The electron repulsion of 1H-1,2,3-triazole from energy bounds alone

1H-1,2,3-Triazole, C₂H₃N₃, is the planar ring NH–N–N–CH–CH, numbered 1 to 5 in that order. The ring atoms lie on a circle in the yz plane, with z pointing from its centre to N1 and numbers increasing from +z towards +y, and outside bonds are radial. It has N1–N2 = 1.34, N2–N3 = 1.29, N3–C4 = 1.36, C4–C5 = 1.38, C5–N1 = 1.35, N–H = 1.01 and C–H = 1.09 Å. Ĥ is the Coulomb Hamiltonian of 6 π electrons (30 more are frozen) in 5 orbitals: π₁² π₂² π₃² of Hartree–Fock (RHF) in cc-pVDZ, and the 2 virtual π combinations closest to the STO-3G space. Its rounded integrals define a finite-basis problem, not the continuum one. Energies are in mEh, with totals counted from E(RHF) = −240.786 Eh. The Fock levels are π₁ −641 (38% on N1), π₂ −422 (41% on N3), π₃ −357 (36% on C4), π₄ 228 (37% on N2) and π₅ 318 (45% on C4). Percentages are uncertified weights of orbitals on atoms and, below, of vectors in excitations i → a of the RHF determinant (only the largest are listed).

ψ is the lowest of 50 ¹A′ states (in Cs), and A is the electron repulsion, Σ1/r_ij over pairs of the 6 active electrons (in Eh). Operators are projected on these states. Enclose ⟨A⟩ in ψ from the concavity of the lowest energy of Ĥ + λA, using a sharp floor under the second level and these trial states, found anew at each λ in fixed orbitals: Ritz vectors in the Hartree–Fock determinant's Krylov spaces. Bounds are rounded outwards. Widths are taken from the printed bounds; other table entries, intermediate steps and diagnostics use unrounded values.

As exceptions, the worked example's bounds on ⟨A⟩, its δ, each λ* and ratios quoted in the text come from the printed numbers. The Ritz bound U is rounded up, and Temple's L down.

The RHF value is 4.87. A's spectrum lies between A₋ = 4.57 and A₊ = 5.96. With ψ as a trial state, the lowest ¹A′ level of Ĥ + λ(A − 4.87) obeys E₀(λ) ≤ E₀(0) + λ(⟨A⟩ − 4.87). So ⟨A⟩ is enclosed by a Ritz bound U ≥ E₀(0) and Temple's L = E − σ²/(β − E) ≤ E₀(±λ), where E and σ are a trial state's mean energy and spread. β is the second level (at λ = 0, 35% π₃ → π₄) rounded down, and is proved by an untimed Cholesky factorization after lifting the lowest state. λ is in mEh per Eh.

Krylov 4 (4 functions) has U = −56.491. At λ = 100, L = −67.3538 − 13.523²/(240 + 67.3538) ≈ −67.949, so ⟨A⟩ ≥ 4.87 + (−67.949 + 56.491)/100 ≈ 4.755. At λ = −100, L = −46.7386 − 11.360²/(255 + 46.7386) ≈ −47.167, so ⟨A⟩ ≤ 4.87 + (−56.491 + 47.167)/100 ≈ 4.777.
λ | E | σ | β | L | ⟨A⟩
−500 | −22.194 | 13.0 | 235 | −22.852 | ≤ 4.803
−200 | −38.236 | 10.8 | 257 | −38.631 | ≤ 4.781
−100 | −46.739 | 11.4 | 255 | −47.167 | ≤ 4.777
−50 | −51.468 | 11.8 | 252 | −51.928 | ≤ 4.779
−20 | −54.448 | 12.1 | 250 | −54.930 | ≤ 4.792
0 | −56.491 | 12.3 | 249 | −56.988 | –
20 | −58.579 | 12.5 | 247 | −59.094 | ≥ 4.739
50 | −61.791 | 12.9 | 245 | −62.334 | ≥ 4.753
100 | −67.354 | 13.5 | 240 | −67.949 | ≥ 4.755
200 | −79.211 | 14.9 | 230 | −79.930 | ≥ 4.752
500 | −119.847 | 20.1 | 191 | −121.145 | ≥ 4.740

Summed over excited states, the uncertified curvature −E₀″(0) is χ = 2×0.0846²/476 (50% π₂ → π₅) + 2×0.0777²/687 (25% π₃² → π₄²) + 2×0.0615²/757 (27% π₂ π₃ → π₄ π₅) + 2×0.0811²/945 (30% π₁ π₃ → π₄²) + … ≈ 0.000111. If the uncertainty δ = U − L(0) = 0.497 and χ stayed constant, ±λ would give a width of 2δ/λ + χλ, which is least, 0.021, at λ* = √(0.994/0.000111) ≈ 95. Of the actual 0.022, rounding aside, about 52% comes from curvature, 34% from the errors of L and the rest from the error of U. Upper bounds E cannot replace L: doing so at λ = ±2 would claim [4.766603, 4.766825], and miss the true 4.766507.

For each trial space, trying round λ in a range set by λ*, the excitation gap and A's spread, and with the width in units of 0.0993, the distance from RHF's 4.8658 to the uncertified true 4.7665:
trial | dimension | ms each | δ | λ* | best λ tried | lower | upper | width
RHF | 1 | <0.1 | 200 | 1900 | ±500 | A₋ | 5.1 | 5.3
Krylov 2 | 2 | <0.1 | 19 | 590 | ±500 | 4.62 | 4.83 | 2.1
Krylov 4 | 4 | 0.1 | 0.50 | 95 | ±100 | 4.755 | 4.777 | 0.22
Krylov 6 | 6 | 0.2 | 0.022 | 20 | ±20 | 4.7642 | 4.7687 | 0.045
Krylov 8 | 8 | 0.2 | 0.00068 | 3.5 | ±5 | 4.76609 | 4.76693 | 0.0085

From Krylov 4 to Krylov 8, δ shrinks 740-fold and the width 26-fold. The RHF value, 4.865787, is first excluded by Krylov 2, and Krylov 8 proves that correlation in this space lowers ⟨A⟩ by 0.09885 to 0.09970 Eh.